Charge transfer with four strictly correlated electrons on 11 sites of a body-centred cubic lattice

A finite lattice model has four electrons, at most one per site. With coordinates in units of 1/√3, the sites are A (1,1,0), B (3,1,0), C (0,0,1), D (2,0,1), E (0,2,1), F (2,2,1), G (1,1,2), H (3,1,2), J (1,3,2), K (2,0,3), L (2,2,3). The softened Coulomb pair energy 240/(r + 2) is rounded to w = 80, 76, 66, 61, 60 at squared distances r² = 1, 4/3, 8/3, 11/3, 4. For 0 ≤ x ≤ 0.8 the mean occupations are ρ = A 0.4, B 0.2, C x, D 0.45, E 0.1 + x, F 0.8 − x, G 0.9 − x, H 0.4, J 0.25, K 0.2, L 0.3. A plan is a mixture of configurations (lists of occupied sites) with these means, and V(x) is the least mean repulsion of any plan.

The pair energies are
   B  C  D  E  F  G  H  J  K  L
A 76 80 80 80 80 76 66 66 61 61
B    61 80 61 80 66 76 60 61 61
C       76 76 66 80 61 61 66 60
D          66 76 80 80 61 76 66
E             76 80 61 80 60 66
F                80 80 80 66 76
G                   76 76 80 80
H                      66 80 80
J                         61 80
K                            76

Lower bounds. For a potential u on the sites, let c be the least of repulsion minus summed u over the 330 configurations. Averaging over a plan gives V(x) ≥ c + Σ u_i ρ_i(x), a line of slope u_C + u_E − u_F − u_G. Each u below is optimal at the stated x, and a configuration that attains c is in brackets.
1. At x = 0, u = (15, 5, 0, 24, 6, 35, 38, 17, 3, 2, 8) has c = 458 − 105 = 353 (AFGH) and Σuρ = 90.95 − 67x, so V ≥ 443.95 − 67x.
2. At x = 0.8, u = (29, 0, 20, 25, 34, 25, 35, 10, 10, 0, 0) has c = 424 − 93 = 331 (ACEH) and Σuρ = 84.25 − 6x, so V ≥ 415.25 − 6x.
3. Lines 1 and 2 cross at x ≈ 0.47, where u = (21, 0, 12, 25, 15, 25, 38, 13, 2, 3, 6) has c = 400 − 48 = 352 (ACHJ) and Σuρ = 83.45 − 36x, so V ≥ 435.45 − 36x.
4. Lines 1 and 3 cross at x ≈ 0.27, where u = (21, 2, 9, 21, 15, 31, 38, 12, 2, 0, 6) has c = 420 − 67 = 353 (ABGL) and Σuρ = 85.85 − 45x, so V ≥ 438.85 − 45x.
5. Lines 2 and 3 cross at x ≈ 0.67, where u = (25, 2, 16, 27, 28, 26, 37, 10, 10, 0, 0) has c = 400 − 61 = 339 (ACHJ) and Σuρ = 85.95 − 19x, so V ≥ 424.95 − 19x.
6. Lines 1 and 4 cross at x ≈ 0.23, where u = (15, 3, 0, 24, 6, 32, 38, 15, 0, 0, 6) has c = 420 − 62 = 358 (ABGL) and Σuρ = 85.6 − 64x, so V ≥ 443.6 − 64x.
7. Lines 3 and 4 cross at x ≈ 0.38, where u = (22, 3, 10, 25, 13, 26, 36, 13, 0, 1, 4) has c = 420 − 65 = 355 (ABGL) and Σuρ = 81.75 − 39x, so V ≥ 436.75 − 39x.
8. Lines 3 and 5 cross at x ≈ 0.62, where u = (27, 4, 18, 29, 18, 28, 39, 12, 0, 2, 2) has c = 439 − 96 = 343 (ACGH) and Σuρ = 89.75 − 31x, so V ≥ 432.75 − 31x.
9. Lines 2 and 5 cross at x ≈ 0.75, where u = (25, 1, 16, 26, 29, 26, 36, 10, 10, 0, 0) has c = 400 − 61 = 339 (ACHJ) and Σuρ = 84.5 − 17x, so V ≥ 423.5 − 17x.
10. Lines 1 and 6 cross at x ≈ 0.12, where u = (15, 5, 0, 24, 6, 34, 38, 17, 2, 2, 8) has c = 420 − 66 = 354 (ABGL) and Σuρ = 89.9 − 66x, so V ≥ 443.9 − 66x.
11. Lines 3 and 7 cross at x ≈ 0.43, where u = (21, 2, 10, 25, 13, 25, 36, 13, 0, 1, 4) has c = 400 − 44 = 356 (ACHJ) and Σuρ = 80.35 − 38x, so V ≥ 436.35 − 38x.
12. Lines 3 and 8 cross at x = 0.54, where u = (25, 4, 16, 29, 16, 26, 39, 14, 0, 4, 4) has c = 439 − 94 = 345 (ACGH) and Σuρ = 88.95 − 33x, so V ≥ 433.95 − 33x.

Upper bounds. At both ends, and wherever the highest line changes, a plan attains it:
x = 0: 0.25 AFGH + 0.25 DFGL + 0.15 AGHJ + 0.15 BFGK + 0.05 BDGJ + 0.05 DEFK + 0.05 DEFL + 0.05 DFGJ costs 0.25·458 + 0.25·458 + 0.15·426 + 0.15·433 + 0.05·423 + 0.05·420 + 0.05·426 + 0.05·453 = 443.95.
Lines 1 and 10, x = 0.05: 0.2 AFGH + 0.2 DFGL + 0.15 AGHJ + 0.1 BDGJ + 0.1 BFGK + 0.1 DEFL + 0.05 AFGK + 0.05 CFGH + 0.05 DEFK costs 0.2·458 + 0.2·458 + 0.15·426 + 0.1·423 + 0.1·433 + 0.1·426 + 0.05·443 + 0.05·443 + 0.05·420 = 440.6.
Lines 10 and 6, x = 0.3/2 = 0.15: 0.15 AGHJ + 0.15 CFGH + 0.15 DEFK + 0.1 ABGL + 0.1 AFGH + 0.1 BDGJ + 0.1 DEFL + 0.1 DFGL + 0.05 AFGK costs 0.15·426 + 0.15·443 + 0.15·420 + 0.1·420 + 0.1·458 + 0.1·423 + 0.1·426 + 0.1·458 + 0.05·443 = 434.
Lines 6 and 4, x = 4.75/19 = 0.25: 0.25 AGHJ + 0.2 DEFK + 0.15 ABGL + 0.15 CDFL + 0.1 CFGH + 0.1 DEFG + 0.05 BEGH costs 0.25·426 + 0.2·420 + 0.15·420 + 0.15·420 + 0.1·443 + 0.1·458 + 0.05·420 = 427.6.
Lines 4 and 7, x = 2.1/6 = 0.35: 0.25 CDFL + 0.2 AEGH + 0.2 DEFK + 0.15 AGHJ + 0.1 BCGJ + 0.05 ABGL + 0.05 BEGH costs 0.25·420 + 0.2·439 + 0.2·420 + 0.15·426 + 0.1·404 + 0.05·420 + 0.05·420 = 423.1.
Lines 7 and 11, x = 0.4: 0.25 AEGH + 0.2 CDFL + 0.2 DEFK + 0.1 AGHJ + 0.1 BCGJ + 0.05 ACHJ + 0.05 BCGL + 0.05 BDEL costs 0.25·439 + 0.2·420 + 0.2·420 + 0.1·426 + 0.1·404 + 0.05·400 + 0.05·408 + 0.05·400 = 421.15.
Lines 11 and 3, x = 0.9/2 = 0.45: 0.2 AEGH + 0.2 DEFK + 0.15 CDFL + 0.1 ACHJ + 0.1 BCGJ + 0.05 ADEL + 0.05 AGHJ + 0.05 BCEL + 0.05 BCGL + 0.05 DEGH costs 0.2·439 + 0.2·420 + 0.15·420 + 0.1·400 + 0.1·404 + 0.05·419 + 0.05·426 + 0.05·385 + 0.05·408 + 0.05·443 = 419.25.
Lines 3 and 12, x = 1.5/3 = 0.5: 0.2 AEGH + 0.2 DEFK + 0.15 ACHJ + 0.1 BCGJ + 0.1 CDFL + 0.05 ADEL + 0.05 BCEL + 0.05 BCGL + 0.05 CDEL + 0.05 DEGH costs 0.2·439 + 0.2·420 + 0.15·400 + 0.1·404 + 0.1·420 + 0.05·419 + 0.05·385 + 0.05·408 + 0.05·410 + 0.05·443 = 417.45.
Lines 12 and 8, x = 1.2/2 = 0.6: 0.2 AEGH + 0.15 ACHJ + 0.15 CDEL + 0.15 DEFK + 0.1 BCGJ + 0.05 ADEL + 0.05 BCEK + 0.05 BCEL + 0.05 CDEH + 0.05 CDFL costs 0.2·439 + 0.15·400 + 0.15·410 + 0.15·420 + 0.1·404 + 0.05·419 + 0.05·385 + 0.05·385 + 0.05·420 + 0.05·420 = 414.15.
Lines 8 and 5, x = 7.8/12 = 0.65: 0.2 CDEL + 0.175 ACHJ + 0.175 AEGH + 0.125 DEFK + 0.075 BCEK + 0.075 BCGJ + 0.05 ADEL + 0.05 BCEL + 0.05 CDEH + 0.025 CDEF costs 0.2·410 + 0.175·400 + 0.175·439 + 0.125·420 + 0.075·385 + 0.075·404 + 0.05·419 + 0.05·385 + 0.05·420 + 0.025·436 = 412.6.
Lines 5 and 9, x = 1.45/2 = 0.725: 0.25 CDEL + 0.2 BCEK + 0.175 ACHJ + 0.175 AEGH + 0.075 CDEF + 0.05 ADEL + 0.05 DEHJ + 0.025 CDEJ costs 0.25·410 + 0.2·385 + 0.175·400 + 0.175·439 + 0.075·436 + 0.05·419 + 0.05·414 + 0.025·420 = 411.175.
Lines 9 and 2, x = 8.25/11 = 0.75: 0.2 BCEK + 0.2 CDEL + 0.15 ACHJ + 0.15 AEGH + 0.1 ADEL + 0.1 CDEJ + 0.05 CDEH + 0.05 CEFH costs 0.2·385 + 0.2·410 + 0.15·400 + 0.15·439 + 0.1·419 + 0.1·420 + 0.05·420 + 0.05·420 = 410.75.
x = 0.8: 0.2 BCEK + 0.2 CDEL + 0.1 ACEH + 0.1 ACHJ + 0.1 ADEL + 0.1 AEGH + 0.1 CDEJ + 0.05 CDEH + 0.05 CEHJ costs 0.2·385 + 0.2·410 + 0.1·424 + 0.1·400 + 0.1·419 + 0.1·439 + 0.1·420 + 0.05·420 + 0.05·405 = 410.45.
Mixing neighbouring plans attains it in between, so V is exact throughout. Its greatest sag below its end-to-end chord is 6.19, and relative to that the largest gap was 98% with 2 lines, 15% with 3 or 4, 6.3% with 5 to 7 and 1.9% with 8 to 11.

At a kink two potentials are optimal, so their difference stops a combination of counts n from fluctuating:
x | slope | in every optimal plan
0.05 | −67 → −66 | n(FJ) = 1
0.15 | −66 → −64 | n(ACDEG) = 2
0.25 | −64 → −45 | 9n(CE) + 6n(A) + 2n(J) − n(BF) − 3n(DH) = 5, and also n(ACE) = 1
0.35 | −45 → −39 | n(D) − n(EGJL) − 2n(F) = −2, and also n(EFGJL) = 2
0.4 | −39 → −38 | n(ABF) = 1
0.45 | −38 → −36 | 2n(B) + n(ADFH) = 2
0.5 | −36 → −33 | n(ABCD) − n(JL) = 1
0.6 | −33 → −31 | n(ACEF) − n(HKL) = 1
0.65 | −31 → −19 | n(EJ) = 1
0.725 | −19 → −17 | n(E) − n(BDG) = 0
0.75 | −17 → −6 | 6n(E) + 5n(AC) + n(HJKL) = 12, and also n(ACE) = 2
For any bias b between −64 and −45, V(x) − bx is least at x = 0.25.